Lehmann's bounds on two ¹Σ⁺ levels of LiHe₂H⁶⁺ (line, R = 1.25 bohr)

Two electrons move in the continuum around fixed nuclei: Li, H, He(1) and He(2) lie on a line in that order, with spacing R, where R = 1.25. In atomic units Ĥ = h₁ + h₂ + 1/r₁₂, with h = −∇²/2 − 3/r_Li − 1/r_H − 2/r_He(1) − 2/r_He(2). Energies omit the nuclear repulsion, 2/1.25 + 3/1.25 + 4/1.25 + 2/2.5 + 6/2.5 + 6/3.75 = 12. The point group is C∞v, of whose rotations about the z axis only multiples of 45° are used to sort the states. In the sector ¹Σ⁺ (totally symmetric), the levels are E₀ ≤ E₁ ≤ …, with each multiplet counted once. Enclose the lowest few together.

Energy bounds are rounded outwards (lower ones and ρ down, upper ones up), and certified gaps are rounded up. The height above E₀ and its percentage come from the printed bounds.

The states of h below −2.1 are counted by the eigenvalues above 1 of its Birman–Schwinger kernel. Expanding that in 1540 Sturmians, with a bound on the rest, shows that eigenvalue number 16 is at most 0.969, so there are only 15: 7×σ + 3×π + δ. Gaussian orbitals |i⟩ approximate those, and 3×π + 5×σ more allow for correlation. Bounds on their residuals prove h ≥ Σ eᵢ|i⟩⟨i| − 2.1(1 − P), where P projects on all 26. These are the main ones used below, with their radius about the centre of charge, their mean inverse distance from each kind of centre (which shows where they sit) and their e:

orbital | √⟨r²⟩ | ⟨1/r_Li⟩ | ⟨1/r_H⟩ | ⟨1/r_He(1)⟩ | ⟨1/r_He(2)⟩ | e
1σ | 1.74 | 2.93 | 0.87 | 0.42 | 0.27 | −6.681
2σ | 1.27 | 0.42 | 0.78 | 1.90 | 1.02 | −5.693
3σ | 1.71 | 0.52 | 0.94 | 0.88 | 1.44 | −4.546
4σ | 1.61 | 0.75 | 1.10 | 1.09 | 0.92 | −3.767

Without repulsion a configuration has its bare energy, the sum of its e. A state with an electron outside P is only known to lie above −6.681 − 2.1 = −8.781, a ceiling on every bound from these orbitals. Bazley's projection restores part of the repulsion: by Cauchy–Schwarz, 1/r₁₂ is at least the operator that is (Q r₁₂ Q)⁻¹ on a set Q of configurations and 0 elsewhere, so that replacement lowers every level.

Alone in Q, a configuration is lifted by 1/⟨r₁₂⟩, which is less than its true ⟨1/r₁₂⟩, while the others stay at their bare energies. The lowest few are:

sector | configuration | bare | ⟨r₁₂⟩ | bare + 1/⟨r₁₂⟩ | ⟨1/r₁₂⟩
¹Σ⁺ | (1σ)² | −6.681 − 6.681 = −13.362 | 0.7611 | −12.05 | 1.82
¹Σ⁺ | 1σ 2σ | −6.681 − 5.693 = −12.374 | 2.642 | −12.00 | 0.438
¹Σ⁺ | (2σ)² | −5.693 − 5.693 = −11.386 | 1.134 | −10.50 | 1.21
¹Σ⁺ | 1σ 3σ | −6.681 − 4.546 = −11.227 | 2.733 | −10.86 | 0.539
¹Σ⁺ | 1σ 4σ | −6.681 − 3.767 = −10.448 | 2.174 | −9.99 | 0.761
¹Σ⁺ | 2σ 3σ | −5.693 − 4.546 = −10.239 | 1.280 | −9.46 | 1.04
¹Σ⁺ | 2σ 4σ | −5.693 − 3.767 = −9.460 | 1.680 | −8.86 | 0.958

That projection supplies a ρ ≤ Eₙ. Take the lowest n Ritz functions ψ of K correlated Gaussians, with upper bounds λ and residuals r = (Ĥ − λ)ψ. If their matrix of (Ĥ − x)(Ĥ − ρ) has k negative eigenvalues, then at least k levels lie between x and ρ, so Eₙ₋ₖ > x. That is Lehmann's bound. Even with half its kinetic energy, h is certified to stay above −14. So with T the electrons' kinetic energy and any s > 0, Ĥ + c ≥ (T + s)/2 for c = 28 + s/2. Dividing the product by Ĥ + c gives a weighted bound, in which (ρ + c)μ takes the place of ‖r‖² when x is near λ, for a certified μ ≥ 2⟨r|(T + s)⁻¹|r⟩. For comparison, "one by one" estimates the gap from applying that to single functions from the top down, each taking as its ρ the better of the result for the level above and Bazley's bound on it.

¹Σ⁺ has 12·13/2 (σ⊗σ) + 6·7/2 (π⊗π) + 1·2/2 (δ⊗δ) = 100 configurations. With Q made from the lowest orbitals:

orbitals | size of Q | E₀ ≥ | E₁ ≥ | E₂ ≥
1 | 1 | −12.374 | −12.049 | −11.386
2 | 3 | −12.093 | −11.929 | −11.227
3 | 6 | −12.091 | −11.904 | −10.820
4 | 10 | −12.083 | −11.891 | −10.786
8 | 13 | −12.079 | −11.889 | −10.785
15 | 35 | −12.064 | −11.871 | −10.781
21 | 61 | −12.053 | −11.857 | −10.778
26 | 100 | −12.030 | −11.786 | −10.770

Take n = 2, ρ = −10.77, s = 5 and c = 30.5. In brackets is each Ritz value's gap to its weighted lower bound, with both rounded outwards:

K | λ₀ | λ₁ | seconds
8 | −11.844 (4.047) | −11.526 (3.627) | 0.4
16 | −11.962 (1.487) | −11.617 (1.551) | 1
32 | −11.996 (0.353) | −11.649 (0.385) | 2.0
64 | −12.005 (0.057) | −11.656 (0.060) | 4.9
128 | −12.0069 (0.0063) | −11.6576 (0.0079) | 15
256 | −12.00705 (0.00061) | −11.65772 (0.00073) | 54

At K = 256, the certified gaps compare with the estimates from the matrix's diagonal alone:

level | ‖r‖²/(ρ − λ) | unweighted gap | μ(ρ + c)/(ρ − λ) | weighted gap | one by one
E₀ | 0.685/1.23705 ≈ 0.55 | 0.57 | 3.78×10⁻⁵·19.73/1.23705 ≈ 0.00060 | 0.00061 | 0.0020
E₁ | 0.665/0.88772 ≈ 0.75 | 0.75 | 3.22×10⁻⁵·19.73/0.88772 ≈ 0.00072 | 0.00073 | 0.00072

level | leading configurations (uncertified) | best enclosure | height above E₀
E₀ | 1σ 2σ 85%, (1σ)² 13% | [−12.00766, −12.00705] | —
E₁ | (1σ)² 80%, 1σ 2σ 12% | [−11.65845, −11.65772] | [0.34860, 0.34994] (±0.19%)